Two-electron density-matrix bounds for triplet NO⁻, (12e, 8o)

The bond length is set to 1.25 Å. H is the Coulomb Hamiltonian of 12 electrons in the 8 natural orbitals of a ³A₂ CASSCF/cc-pVTZ solution, with 2 inner orbitals (2 a₁) kept full. This finite model is defined by its integrals in double precision, and its lower bounds say nothing about the continuum.

Orbitals (C2v labels; main atomic weights):
1 (a₁): mainly s (σ); O 2s 78%, N 2s 20%
2 (a₁): mainly s (σ); N 2s 67%, N 2p 12%
3 (b₁), 4 (b₂): π; O 2p 71%, N 2p 29%
5 (a₁): σ; O 2p 56%, N 2p 41%
6 (b₁), 7 (b₂): π*; N 2p 69%, O 2p 29%
8 (a₁): σ*; N 2p 42%, O 2p 31%

The determinant Φ with occupations |22222110⟩ and unpaired spins up lies at −129.2515 hartree. E is H's lowest triplet eigenvalue, in millihartree (mEh) from there, and −E will be called the correlation energy. How closely does each positivity condition bound E, and what does it forbid?

Energy bounds are rounded outwards (lower ones down, upper ones up). The gaps and percentages that follow come from the printed numbers, and are rounded down where marked ≥.

⟨H⟩ is linear in the one- and two-electron density matrices (the moments), so its minimum under conditions that every state obeys is a lower bound, here certified in interval arithmetic. The minimizing moments are called the optimum. With annihilators a, occupations n = a†a and their total N, ⟨B†B⟩ ≥ 0 for any linear combination B of monomials aa (D), a†a† (Q) or a†a (G). For aaa (T1) or a†aa (T2), the three-electron terms cancel in ⟨B†B + BB†⟩ ≥ 0. With S_z = S = 1, the sum rules are ⟨X(N↑ − 7)⟩ = ⟨X(N↓ − 5)⟩ = ⟨XS₊⟩ = 0 for X = 1 or a†a. They fix 21 ↑↑, 35 ↑↓ and 10 ↓↓ electron pairs, and 0, 3 and 3 hole pairs. The 876 distinct moments fill blocks of these sizes.
operators | A₁ | A₂ | B₁ | B₂
D, Q, ΔS_z = 0 | 24 | 8 | 16 | 16
D, Q, ΔS_z = ±1 | 8 | 4 | 8 | 8
G, ΔS_z = 0 | 48 | 16 | 32 | 32
G, ΔS_z = ±1 | 24 | 8 | 16 | 16
T1, ΔS_z = ±1/2 | 64 | 48 | 56 | 56
T1, ΔS_z = ±3/2 | 12 | 16 | 14 | 14
T2, ΔS_z = ±1/2 | 224 | 144 | 184 | 184
T2, ΔS_z = ±3/2 | 64 | 48 | 56 | 56

H couples Φ by V = 110 mEh to a function with occupations |22112220⟩ that lies Δ = 761 above it, so those two alone reach about Δ/2 − √(V² + Δ²/4) = −16. Full CI (96 ³A₂ functions) gives a state Ψ with the leading weights |22222110⟩ 0.961, |22112220⟩ 0.011, |22121211⟩ 0.0090, |22211121⟩ 0.0090, |22220112⟩ 0.0060, |21222111⟩ 0.0018 and occupations 1.999, 1.997, 1.979, 1.979, 1.968, 1.021, 1.021, 0.036. Ψ proves E ≤ −69.1231 and is numerically exact, so a lower bound's gap to that is its own slack. Among cheaper upper bounds, CISD (47 functions) gives −66.3 and CISDT (84 functions) gives −68.14, with excitations counted by orbital occupations.

In the ladder, Pauli caps each spin orbital at one electron. An eigenvalue is the least value of a condition's mean square over B with coefficients of norm 1, and the last column has those below −10⁻⁵ of the next two conditions, at each optimum.
conditions | E ≥ | gap | gap over −E | seconds | eigenvalues
D | −14157 | 14087.8769 | 20381% | 0.5 | Q −4.6, G −29
D+Pauli | −10439 | 10369.8769 | 15002% | 0.3 | Q −1.0, G −8.3
DQ | −248.1 | 178.9769 | 259% | 0.5 | G −0.42, T1 −0.19
DG | −79.13 | 10.0069 | 14% | 0.7 | Q −0.014, T1 −0.0046
DQG | −70.853 | 1.7299 | 2.5% | 0.9 | T1 −0.00081, T2 −0.0017
DQG+T1 | −70.559 | 1.4359 | 2.1% | 1.5 | T2 −0.0012
DQG+T2 | −69.1869 | 0.0638 | 0.092% | 9.2 | –
DQG+T1+T2 | −69.1869 | 0.0638 | 0.092% | 8.7 | –

D alone lets orbital 1 [mainly s (σ)] hold 5.63 electrons, and Pauli closes 26% of the D gap.

The D+Pauli optimum violates Q, for example on orbitals 1, 2 [mainly s (σ)] and 5 [σ]. Take B₁ = a†₂↑a†₅↑ and B₂ = a†₁↑a†₂↑.
rounded mean of | Ψ | D+Pauli
B₁†B₁ = (1−n₂↑)(1−n₅↑) = 1 − n₂↑ − n₅↑ + n₂↑n₅↑ | 0.000 | 1.724
B₂†B₂ = (1−n₁↑)(1−n₂↑) = 1 − n₁↑ − n₂↑ + n₁↑n₂↑ | 0.000 | 1.478
B₁†B₂ = (1 − n₂↑)a†₁↑a₅↑ | 0.000 | 2.580
In the last column the cross term's size exceeds the Cauchy–Schwarz limit √(1.724×1.478) = 1.596. For B = B₁ − B₂, ⟨B†B⟩ = 1.724 + 1.478 − 2×2.580 = −1.958, against 0.000 in Ψ. In all, Q closes 98% of the D+Pauli gap. Imposing this 2×2 block alone gives E ≥ −10407, or 0.3% of the gain from Q. All of Q on these 3 orbitals gives E ≥ −9479, or 9.4% of that gain.

The DQ optimum violates G, for example on orbitals 3 [π], 5 [σ], 6 [π*] and 8 [σ*]. Take B₁ = a†₆↓a₃↓, B₂ = a†₅↑a₈↑ and B₃ = a†₅↓a₈↓.
rounded mean of | Ψ | DQ
B₁†B₁ = n₃↓(1−n₆↓) = n₃↓ − n₃↓n₆↓ | 0.978 | 0.910
B₂†B₂ = (1−n₅↑)n₈↑ = n₈↑ − n₅↑n₈↑ | 0.017 | 0.080
B₃†B₃ = (1−n₅↓)n₈↓ = n₈↓ − n₅↓n₈↓ | 0.014 | 0.080
B₁†B₂ = a†₃↓a₆↓a†₅↑a₈↑ = a†₃↓a†₅↑a₈↑a₆↓ | −0.071 | −0.269
B₁†B₃ = a†₃↓a₆↓a†₅↓a₈↓ = a†₃↓a†₅↓a₈↓a₆↓ | −0.061 | −0.269
B₂†B₃ = a†₈↑a₅↑a†₅↓a₈↓ = −a†₅↓a†₈↑a₈↓a₅↑ | 0.009 | 0.000
For B = B₁ + 2B₂ + 2B₃, the last column gives ⟨B†B⟩ = 0.910 + 4×0.080 + 4×0.080 − 4×0.269 − 4×0.269 + 8×0.000 = −0.602, against 0.646 in Ψ. In all, G closes 99.0% of the DQ gap. Imposing this 3×3 block alone gives E ≥ −229.3, or 11% of the gain from G. All of G on these 4 orbitals gives E ≥ −171.5, or 43% of that gain.

The DG optimum violates Q, for example on orbitals 5 [σ] and 8 [σ*]. For B = a†₅↑a†₈↑, B†B = (1−n₅↑)(1−n₈↑) = 1 − n₅↑ − n₈↑ + n₅↑n₈↑ has the rounded mean 0.000 in Ψ, but −0.005 in that optimum. In all, Q closes 83% of the DG gap. Imposing this inequality alone gives E ≥ −78.69, or 5.3% of the gain from Q. All of Q on these 2 orbitals gives E ≥ −78.25, or 11% of that gain.

The DQG optimum violates T1, for example on orbitals 4 [π] and 6, 7 [π*]. For B = a₇↓a₆↓a₄↓ (braces are anticommutators), {B†, B} = n₄↓n₆↓n₇↓ + (1−n₄↓)(1−n₆↓)(1−n₇↓) = 1 − n₄↓ − n₆↓ − n₇↓ + n₄↓n₆↓ + n₄↓n₇↓ + n₆↓n₇↓ has the mean 0.00023 in Ψ, but −0.00014 in that optimum. In all, T1 closes 17% of the DQG gap. Imposing this inequality alone gives E ≥ −70.851, or 0.7% of the gain from T1. All of T1 on these 3 orbitals gives E ≥ −70.851, or 0.7% of that gain.

The DQG optimum violates T2, for example on orbitals 2 [mainly s (σ)], 5 [σ] and 8 [σ*]. Take B₁ = a†₈↑a₅↓a₂↓ and B₂ = a†₈↑a₈↓a₅↓.
rounded mean of | Ψ | DQG
{B₁†, B₁} = n₂↓n₅↓(1−n₈↑) + (1−n₂↓)(1−n₅↓)n₈↑ = n₈↑ + n₂↓n₅↓ − n₂↓n₈↑ − n₅↓n₈↑ | 0.97178 | 0.97019
{B₂†, B₂} = n₅↓(1−n₈↑)n₈↓ + (1−n₅↓)n₈↑(1−n₈↓) | 0.00098 | 0.00026
{B₁†, B₂} = −[n₅↓(1−n₈↑) − (1−n₅↓)n₈↑]a†₂↓a₈↓ = −(n₅↓ − n₈↑)a†₂↓a₈↓ | −0.02044 | −0.02089
In the last column the cross term's size exceeds the Cauchy–Schwarz limit √(0.97019×0.00026) = 0.01588. For B = B₁ + 33B₂, ⟨B†B + BB†⟩ = 0.97019 + 1089×0.00026 − 66×0.02089 = −0.12541, against 0.68996 in Ψ. In all, T2 closes 96% of the DQG gap. Imposing this 2×2 block alone gives E ≥ −70.845, or 0.5% of the gain from T2. All of T2 on these 3 orbitals gives E ≥ −70.827, or 1.6% of that gain.

The DQG+T1 optimum violates T2, for example on orbitals 2 [mainly s (σ)], 3, 4 [π], 5 [σ], 6, 7 [π*] and 8 [σ*]. Take B₁ = a†₈↑a₅↓a₂↓, B₂ = a†₃↑a₈↓a₆↓, B₃ = a†₄↑a₈↓a₇↓ and B₄ = a†₈↑a₈↓a₅↓, with {B₁†, B₂} = {B₁†, B₃} = 0.
rounded mean of | Ψ | DQG+T1
{B₁†, B₁} = n₂↓n₅↓(1−n₈↑) + (1−n₂↓)(1−n₅↓)n₈↑ = n₈↑ + n₂↓n₅↓ − n₂↓n₈↑ − n₅↓n₈↑ | 0.97178 | 0.96986
{B₂†, B₂} = (1−n₃↑)n₆↓n₈↓ + n₃↑(1−n₆↓)(1−n₈↓) | 0.96712 | 0.96531
{B₃†, B₃} = (1−n₄↑)n₇↓n₈↓ + n₄↑(1−n₇↓)(1−n₈↓) | 0.96712 | 0.96531
{B₄†, B₄} = n₅↓(1−n₈↑)n₈↓ + (1−n₅↓)n₈↑(1−n₈↓) | 0.00098 | 0.00066
{B₁†, B₄} = −[n₅↓(1−n₈↑) − (1−n₅↓)n₈↑]a†₂↓a₈↓ = −(n₅↓ − n₈↑)a†₂↓a₈↓ | −0.02044 | −0.02072
{B₂†, B₃} = −[n₈↓ + (1−n₈↓)]a†₄↑a†₆↓a₇↓a₃↑ = −a†₄↑a†₆↓a₇↓a₃↑ | 0.00022 | 0.00027
{B₂†, B₄} = [n₈↓ + (1−n₈↓)]a†₆↓a†₈↑a₅↓a₃↑ = a†₆↓a†₈↑a₅↓a₃↑ | 0.01217 | 0.01303
{B₃†, B₄} = [n₈↓ + (1−n₈↓)]a†₇↓a†₈↑a₅↓a₄↑ = a†₇↓a†₈↑a₅↓a₄↑ | 0.01217 | 0.01303
For B = B₁ − B₂ − B₃ + 55B₄, the last column gives ⟨B†B + BB†⟩ = 0.96986 + 0.96531 + 0.96531 + 3025×0.00066 − 110×0.02072 + 2×0.00027 − 110×0.01303 − 110×0.01303 = −0.24828, against 0.94516 in Ψ. In all, T2 closes 96% of the DQG+T1 gap. Imposing this 4×4 block alone gives E ≥ −70.552, or 0.5% of the gain from T2. All of T2 on these 7 orbitals gives E ≥ −69.606, or 69% of that gain.

The optima's moments, here and above, are uncertified. In this selection, n with no arrow counts both spins, and S is an orbital's spin.
rounded mean of | Ψ | DQG+T1+T2 | DQG+T1 | DQG | DQ
n₁ | 1.999 | 1.999 | 1.999 | 1.999 | 1.999
n₂ | 1.997 | 1.997 | 1.997 | 1.997 | 1.993
n₃, n₄ | 1.979 | 1.979 | 1.977 | 1.977 | 1.911
n₅ | 1.968 | 1.968 | 1.966 | 1.966 | 1.840
n₆, n₇ | 1.021 | 1.021 | 1.023 | 1.023 | 1.090
n₈ | 0.036 | 0.036 | 0.038 | 0.038 | 0.167
a†₈↑a†₈↓a₅↓a₅↑ | −0.078 | −0.079 | −0.080 | −0.081 | −0.268
a†₈↑a†₈↓a₂↓a₂↑ | −0.020 | −0.020 | −0.022 | −0.021 | −0.023
a†₈↑a†₈↓a₃↓a₃↑ | −0.014 | −0.014 | −0.015 | −0.017 | −0.017
S₆·S₇ | 0.242 | 0.242 | 0.242 | 0.242 | 0.224
S₅·S₈ | −0.013 | −0.013 | −0.014 | −0.014 | 0.000

So −69.1869 ≤ E ≤ −69.1231. CISD provably holds at least 66.3/70.853 ≥ 93.5% of the correlation energy by DQG, and 66.3/69.1869 ≥ 95.8% by DQG+T1+T2.